A particle in a tromino

A ·
B C

A to C are unit squares. Bound the lowest eigenvalue λ of the continuum −∇² in the lettered region, with ψ = 0 on its walls. How is the kinetic energy shared between the directions?

Bounds, including the ranges in percent, are rounded outwards (lower ones down, upper ones up). Gaps and those ranges come from the printed bounds.

Enlarging the region lowers λ, so the enclosing 2×2 box gives λ ≥ π²(1/4 + 1/4) ≥ 4.934. Rounding it into a disc of the same area 3 also lowers it (Faber–Krahn), so λ ≥ 2.4048²π/3 ≥ 6.056. Along a wall-to-wall chord of length ℓ, the kinetic energy is at least π²/ℓ² per unit probability. Summed over the axis-parallel chords through a point, 1/ℓ² is 1/4 + 1/4 = 1/2 in B; 1/4 + 1 = 5/4 in A and C. So λ ≥ π²/2 ≥ 4.934.

The inscribed 1×2 rectangle AB gives λ ≤ 5π²/4 ≤ 12.34. A better trial state mixes the normalized ground states of two rectangles, each extended by zero: u₁ on AB (1×2, level 12.34) and u₂ on BC (2×1, level 12.34). Where they overlap, (∫uᵢuⱼ, ∫∇uᵢ·∇uⱼ) is (0.360, 1.78) for u₁u₂. These are rounded to the safe side, and ψ = u₁ + u₂ has ∫ψ² ≥ 2.72 and ∫|∇ψ|² ≤ 28.24, so λ ≤ 10.39.

Hersch's method gives each shared edge its own number p, and adds p∫ψ² over that edge to the energy on one side and −p∫ψ² on the other, which changes nothing in total. Each square then separates into intervals with these Robin coefficients at their ends (∞ at walls), and λ is at least the lowest square's level. The table gives each interval's two coefficients and its ground state, with rounded constants and coordinates measured within the square, and adds up the exact levels, each rounded down.

square | x ends: ground state | y ends: ground state | level ≥
A | (∞, ∞): sin(πx) | (−1.3, ∞): sinh(0.978(1−y)) | 9.86 − 0.96 = 8.90
B | (∞, 1.3): sin(2.12x) | (∞, 1.3): sin(2.12y) | 4.49 + 4.49 = 8.98
C | (−1.3, ∞): sinh(0.978(1−x)) | (∞, ∞): sin(πy) | −0.96 + 9.86 = 8.90

Hence λ ≥ 8.90, set by A and C. Subdividing tightens this. Each row below uses the optimal p on its grid for the lower bound, and Rayleigh–Ritz with piecewise biquadratic functions for the upper one. Graded parts grow as 1:3:5:… from both ends.

parts per side | numbers p | functions | lower | upper | gap/upper | time
1 | 2 | 5 | 8.96 | 9.91 | 9.6% | 8 ms
2 equal | 16 | 33 | 9.16 | 9.75 | 6.1% | 10 ms
4 equal | 80 | 161 | 9.39 | 9.68 | 3.0% | 20 ms
8 equal | 352 | 705 | 9.53 | 9.66 | 1.3% | 50 ms
8 graded | 352 | 705 | 9.583 | 9.643 | 0.62% | 50 ms
16 graded | 1472 | 2945 | 9.623 | 9.641 | 0.19% | 0.2 s

The certificate's 8.90 closes 79% of the gap between Faber–Krahn's 6.056 and the upper bound 9.641.

Let T be the ground state's kinetic energy along the x axis. Multiplying that term by t is the same as dividing lengths along the axis by √t, and the new level is at most 9.641 + (t − 1)T.

t | lower | upper | hence
0.25 | 4.6929 | 4.6994 | T ≤ 6.60
0.64 | 7.593 | 7.614 | T ≤ 5.69
0.81 | 8.623 | 8.649 | T ≤ 5.36
1.21 | 10.545 | 10.576 | T ≥ 4.30
1.44 | 11.432 | 11.464 | T ≥ 4.07
4 | 18.771 | 18.798 | T ≥ 3.04

With 9.623 ≤ λ ≤ 9.641, T is 44% to 56% of λ along x (the best trial state has 50.0%).